Handy–Bessis bounds for the well x⁶ + 0.5x⁵ + 0.5x³

A particle on the whole line has H = p² + V, with V = x⁶ + 0.5x⁵ + 0.5x³ and ħ = 2m = 1. Bound the lowest level, E₀.

Bounds, including derived ones, are rounded outwards (lower ones down, upper ones up). Widths come from the printed numbers.

The lowest state has no node, so μₜ = ∫xᵗψ dx are the moments of a positive measure. For a test function h, (H − E)h = R with
  R = −h″ + (x⁶ + 0.5x⁵ + 0.5x³ − E)h.
At E = E₀, ∫Rψ dx = 0. Taking h = xᵗ gives
  μₜ₊₆ + 0.5μₜ₊₅ + 0.5μₜ₊₃ − Eμₜ − t(t − 1)μₜ₋₂ = 0
With μ₀ = 1, in terms of E, μ₁, μ₂, μ₃, μ₄ and μ₅,
  μ₆ = E − 0.5μ₃ − 0.5μ₅
  μ₇ = −0.5E + Eμ₁ + 0.25μ₃ − 0.5μ₄ + 0.25μ₅
  μ₈ = 2 + 0.25E − 0.5Eμ₁ + Eμ₂ − 0.125μ₃ + 0.25μ₄ − 0.625μ₅
  μ₉ = (−16 − 10E + 96μ₁ + 4Eμ₁ − 8Eμ₂ + 5μ₃ + 16Eμ₃ − 2μ₄ + 9μ₅)/16

Their Hankel matrix must be positive. For instance,
  μ₄μ₆ − μ₅² = Eμ₄ − 0.5μ₃μ₄ − 0.5μ₄μ₅ − μ₅² ≥ 0
Where that fails, some h has R > 0, which the integral above forbids at E₀. At E = 0.6,
  h = x⁴ + x³ − 7x² − 3x + 16
  h″ = 12x² + 6x − 14
  R = x¹⁰ + 1.5x⁹ − 6.5x⁸ − 6x⁷ + 15x⁶ + 4.5x⁵ − 2.1x⁴ + 7.4x³ − 7.8x² − 4.2x + 4.4
R is positive, with minimum 0.24 at x ≈ −0.901. As h > 0 too, the local energy E + R/h exceeds E, and E₀ > 0.6 (Barta).
At E = 1.4,
  h = x⁶ + x⁵ − 16x⁴ − 10x³ + 86x² + 26x − 126
  h″ = 30x⁴ + 20x³ − 192x² − 60x + 172
  R = x¹² + 1.5x¹¹ − 15.5x¹⁰ − 17.5x⁹ + 81.5x⁸ + 61x⁷ − 119.4x⁶ − 21.4x⁵ + 5.4x⁴ − 69x³ + 71.6x² + 23.6x + 4.4
R is positive, with minimum 2.7 at x ≈ −0.137. Here h changes sign at x ≈ −1.66 and 1.37. Kept only where h < 0, so that hR < 0, the test function is a trial state of energy below E, so E₀ < 1.4.
The table has the best bounds found as more moments are used, each with an exactly checked h. Diagonalization guides the search for E. The interval's width is relative to the first excitation energy, E₁ − E₀ ≈ 3.08.

moments up to | matrix size | E₀ | width | seconds
x⁶ | 4 | ≥ −0.2 | — | 0.02
x⁸ | 5 | ≥ −0.2 | — | 0.02
x¹⁰ | 6 | ≥ 0.75 | — | 0.02
x¹² | 7 | [0.89, 1.33] | 0.14 | 0.03
x¹⁴ | 8 | [0.90, 1.12] | 0.071 | 0.03
x¹⁶ | 9 | [1.00, 1.101] | 0.033 | 0.04
x²⁰ | 11 | [1.042, 1.0617] | 0.0064 | 0.06
x²⁴ | 13 | [1.0575, 1.0605] | 9.7×10⁻⁴ | 0.09
x²⁸ | 15 | [1.05808, 1.05846] | 1.2×10⁻⁴ | 0.1
x³² | 17 | [1.058274, 1.058326] | 1.7×10⁻⁵ | 0.2
x⁴⁰ | 21 | [1.0583102, 1.05831140] | 3.9×10⁻⁷ | 0.5

Any positive factor may multiply both the measure and the test function, which changes the recursion. With moments up to x¹⁴, and factors scaled to the diagonalized state's size:

factor | E₀ | width
exp(−0.3x²) | [0.99, 1.15] | 0.052
exp(−0.7x²) | [1.019, 1.18] | 0.052
exp(−2x²) | [1.022, 1.19] | 0.055
exp(−0.2x⁴) | [1.031, 1.15] | 0.039
exp(−0.4x⁴) | ≤ 1.14 | —
exp(−x⁴) | ≤ 1.29 | —

With the factor exp(−0.2x⁴),
  R = −h″ + 1.6x³h′ + (0.36x⁶ + 0.5x⁵ + 0.5x³ + 2.4x² − E)h
  0.36μₜ₊₆ + 0.5μₜ₊₅ + 0.5μₜ₊₃ + 0.8(2t + 3)μₜ₊₂ − Eμₜ − t(t − 1)μₜ₋₂ = 0
At E = 1.02,
  h = x⁸ − 8x⁶ + 29x⁴ + 3x³ − 71x² − 27x + 138.5
  h′ = 8x⁷ − 48x⁵ + 116x³ + 9x² − 142x − 27
  h″ = 56x⁶ − 240x⁴ + 348x² + 18x − 142
  R = 0.36x¹⁴ + 0.5x¹³ − 2.88x¹² − 3.5x¹¹ + 25.64x¹⁰ + 11.58x⁹ − 121.08x⁸ − 30.72x⁷ + 245.22x⁶ + 55.35x⁵ − 200.68x⁴ − 41.81x³ + 56.82x² + 9.54x + 0.73
R is positive, with minimum 0.34 at x ≈ −0.0805. Also h > 0, so E₀ > 1.02.
At E = 1.2,
  h = x⁶ − 6x⁴ − x³ + 18x² + 7x − 33
  h′ = 6x⁵ − 24x³ − 3x² + 36x + 7
  h″ = 30x⁴ − 72x² − 6x + 36
  R = 0.36x¹² + 0.5x¹¹ − 2.16x¹⁰ − 2.86x⁹ + 17.98x⁸ + 8.52x⁷ − 62.88x⁶ − 14.7x⁵ + 81.5x⁴ + 12.7x³ − 28.8x² − 2.4x + 3.6
R is positive, with minimum 0.45 at x ≈ 0.449. Here h changes sign at x ≈ −1.99 and 1.70, so E₀ < 1.2.

moments up to | E₀ with this factor | width | seconds
x⁶ | ≥ −0.1 | — | 0.02
x⁸ | [−0.1, 2.0] | 0.68 | 0.04
x¹⁰ | [0.83, 1.9] | 0.35 | 0.05
x¹² | [0.84, 1.15] | 0.10 | 0.06
x¹⁴ | [1.031, 1.15] | 0.039 | 0.07
x¹⁶ | [1.032, 1.068] | 0.012 | 0.08
x²⁰ | [1.0558, 1.0592] | 0.0011 | 0.1
x²⁴ | [1.05809, 1.05838] | 9.4×10⁻⁵ | 0.1
x²⁸ | [1.058292, 1.058317] | 8.1×10⁻⁶ | 0.2
x³² | [1.0583095, 1.05831150] | 6.5×10⁻⁷ | 0.3
x⁴⁰ | [1.05831101, 1.05831103] | 6.5×10⁻⁹ | 0.5

E₀ is concave in the coefficient of x⁶ in V, with slope ⟨x⁶⟩. The same method gives E₀ ≥ 1.0327213 at 0.94 and E₀ ≥ 1.0819559 at 1.06. The chords to E₀ ≤ 1.05831103 at 1 put ⟨x⁶⟩ in [0.394, 0.427], and diagonalization gives 0.409.

Perturbation theory about the oscillator 1.96x², whose lowest state is exp(−0.7x²), multiplies that state by 1 + h₁ + h₂ + …, with
  h₁ = (−25500x + 687x² − 11900x³ − 13125x⁴ − 2940x⁵ − 4900x⁶)/82320
Its partial sums, of the terms as rounded, compare with the best bounds on E₀ as follows.

order | energy term | sum | (sum − nearer bound)/(E₁ − E₀)
0 and 1 | 18979/13720 ≈ 1.383 | 1.383 | 0.11
2 | ≈ −2.207 | −0.824 | −0.61
3 | ≈ 29.283 | 28.459 | 8.9
4 | ≈ −722.791 | −694.332 | −230

Let E* be the lowest level for V = x⁶ + 0.5x⁵ + 0.25x³. With test functions exp(−0.2x⁴) h,
  R = −h″ + 1.6x³h′ + (0.36x⁶ + 0.5x⁵ + 0.25x³ + 2.4x² − E)h
  0.36μₜ₊₆ + 0.5μₜ₊₅ + 0.25μₜ₊₃ + 0.8(2t + 3)μₜ₊₂ − Eμₜ − t(t − 1)μₜ₋₂ = 0
  μ₆ = (100E − 240μ₂ − 25μ₃ − 50μ₅)/36
  μ₇ = (−2500E + 1800Eμ₁ + 6000μ₂ − 6575μ₃ − 450μ₄ + 1250μ₅)/648
  μ₈ = (64800 + 62500E − 45000Eμ₁ − 150000μ₂ + 32400Eμ₂ + 164375μ₃ − 170190μ₄ − 39350μ₅)/11664
At E = 0.8,
  h = x⁴ − 4x² − x + 9.8
  h′ = 4x³ − 8x − 1
  h″ = 12x² − 8
  R = 0.36x¹⁰ + 0.5x⁹ − 1.44x⁸ − 2.11x⁷ + 11.828x⁶ + 3.9x⁵ − 23.45x⁴ − 1.55x³ + 14.72x² + 0.8x + 0.16
R is positive, with minimum 0.15 at x ≈ −0.0271. Also h > 0, so E* > 0.8.
At E = 1.2,
  h = x⁶ − 6x⁴ − 0.6x³ + 19x² + 5.5x − 36.4
  h′ = 6x⁵ − 24x³ − 1.8x² + 38x + 5.5
  h″ = 30x⁴ − 72x² − 3.6x + 38
  R = 0.36x¹² + 0.5x¹¹ − 2.16x¹⁰ − 2.966x⁹ + 18.54x⁸ + 9.98x⁷ − 64.504x⁶ − 17.77x⁵ + 84.975x⁴ + 13.62x³ − 38.16x² − 3x + 5.68
R is positive, with minimum 0.14 at x ≈ 0.548. Here h changes sign at x ≈ −1.98 and 1.73, so E* < 1.2.
Moments up to x⁴⁰ put E* in [1.09314607, 1.09314609], and E* − E₀ in [0.03483504, 0.03483508].